Ising model on the stuffed kagome lattice: how to share the energy among clusters

The infinite stuffed kagome lattice consists of the integer points (x, y), of type A where x and y are both even and B elsewhere, with metric R² = x² + xy + y². Each site has a spin σ = ±1, and H = Σ J σᵢσⱼ, counting each pair once, with couplings labelled by symmetry class.

class | R² | example | pairs per site
1 | 1 | (0,0) to (1,0), A–B | 3/2
1′ | 1 | (1,0) to (0,1), B–B | 3/2
2′ | 3 | (−1,0) to (0,1), B–B | 3/2

Bound the ground-state energy per site, E₀, for (J₁, J₁′, J₂′) = (5, 5, −1), (−3, 3, −1) and (8, 9, 1).

With spatial averages C = ⟨σᵢσⱼ⟩, the energy per site is E = (3/2)J₁C₁ + (3/2)J₁′C₁′ + (3/2)J₂′C₂′. If a cluster's energy ε averages to E over its symmetry images, then E₀ ≥ min ε. Equal shares divide each coefficient by the number of such terms in the cluster. Optimized shares, from a linear program, move weight between terms that are congruent under the lattice's symmetries. Consistent marginals also allow differences of congruent products that are not in H, which average to zero too. Every bound is checked exactly on all states. The clusters need not be nested, and a site's letter also stands for its value.

sites | cluster | terms in C₁, C₁′, C₂′ | states up to symmetry
7 | a (0,−1), b (1,−1), c (−1,0), d (0,0), e (1,0), f (−1,1), g (0,1) | 6, 6, 6 | 26
9 | a (0,−1), b (1,−1), c (2,−1), d (−1,0), e (0,0), f (1,0), g (−1,1), k (0,1), l (1,1) | 6, 10, 7 | 288
13 | a (1,−2), b (−1,−1), c (0,−1), d (1,−1), e (2,−1), f (−1,0), g (0,0), k (1,0), l (−2,1), m (−1,1), o (0,1), p (1,1), r (−1,2) | 6, 18, 12 | 828

The 7-site cluster can be checked by hand. The table below lists its states up to symmetry and a flip of all spins, with their sums of the terms in C₁, C₁′, C₂′, and their energies.
For (5, 5, −1), equal shares for (C₁, C₁′, C₂′) are (5/4, 5/4, −1/4), which gives ε₁ ≥ −9.
For (−3, 3, −1), equal shares are (−3/4, 3/4, −1/4), which gives ε₂ ≥ −6.
For (8, 9, 1), equal shares are (2, 9/4, 1/4), which gives ε₃ ≥ −12.

abcdefg | sums of its terms | 4ε₁ | 4ε₂ | 4ε₃
+++++++ | 6, 6, 6 | 54 | −6 | 108
++++++− | 4, 2, 2 | 28 | −8 | 52
+++++−− | 2, 2, −2 | 22 | 2 | 32
++++−−+ | 2, −2, 2 | −2 | −14 | 0
++++−−− | 0, 2, −2 | 12 | 8 | 16
+++−+++ | −6, 6, 6 | −6 | 30 | 12
+++−++− | −4, 2, 2 | −12 | 16 | −12
+++−+−− | −2, 2, −2 | 2 | 14 | 0
+++−−−+ | −2, −2, 2 | −22 | −2 | −32
++−+−++ | 2, −2, −2 | 2 | −10 | −4
++−+−+− | 0, −2, −2 | −8 | −4 | −20
++−−−++ | −2, −2, −2 | −18 | 2 | −36
+−−+++− | 0, −6, 6 | −36 | −24 | −48

For (5, 5, −1), take σ = −1 only at (1,0), (0,1), (2,1), (3,1), (1,2), (1,3), with periods (2,2), (−2,4) (12-site √3×√3 cell). Its moments (C₁, C₁′, C₂′) are (−1/3, −1/3, 1), so E₀ ≤ −13/2. The table gives a lowest state of each cluster under equal shares, and its lower bounds. Gaps, in brackets, are relative to the ordering energy (a uniformly random configuration’s energy minus this one’s), 13/2. Consistent marginals gain nothing over optimized shares on these clusters. An entry “same” repeats the bound to its left.

sites | lowest state | equal | optimized
7 | +−−+++− | −9 (38%) | same
9 | +−+−+−+−+ | −107/14 (18%) | −13/2
13 | ++−−+−+−+−−++ | −23/2 (77%) | −13/2

So E₀ = −13/2. On 9 sites equal shares pick +−+−+−+−+, which, averaged over the cluster's symmetries, gives ⟨bf⟩ = 1 but ⟨bc⟩ = −1, although these are congruent.

For (−3, 3, −1), take σ = +1 only at (0,1), (3,1), (1,2), with periods (2,2), (−2,4) (12-site √3×√3 cell). Its moments are (1/3, −1/3, 1), so E₀ ≤ −9/2. Gaps, in brackets, are relative to the ordering energy, 9/2. Consistent marginals gain nothing over optimized shares on these clusters.

sites | lowest state | equal | optimized
7 | +−−+++− | −6 (33%) | same
9 | ++−+++++− | −51/10 (13%) | −9/2
13 | ++−−+−−−+−−++ | −15/2 (67%) | −9/2

So E₀ = −9/2.

For (8, 9, 1), take σ = −1 only where x + y ≡ 0 mod 2 (4-site cell). Its moments are (−1/3, −1/3, −1/3), so E₀ ≤ −9. Gaps, in brackets, are relative to the ordering energy, 9. Consistent marginals gain nothing over optimized shares on these clusters.

sites | lowest state | equal | optimized
7 | +−−+++− | −12 (33%) | same
9 | +−+−+−+−+ | −401/35 (27%) | −9
13 | ++−−+−+−+−−++ | −15 (67%) | −9

So E₀ = −9.

The linear programs for the two largest clusters took 0.1 s on 9 sites and 0.2 s on 13 sites.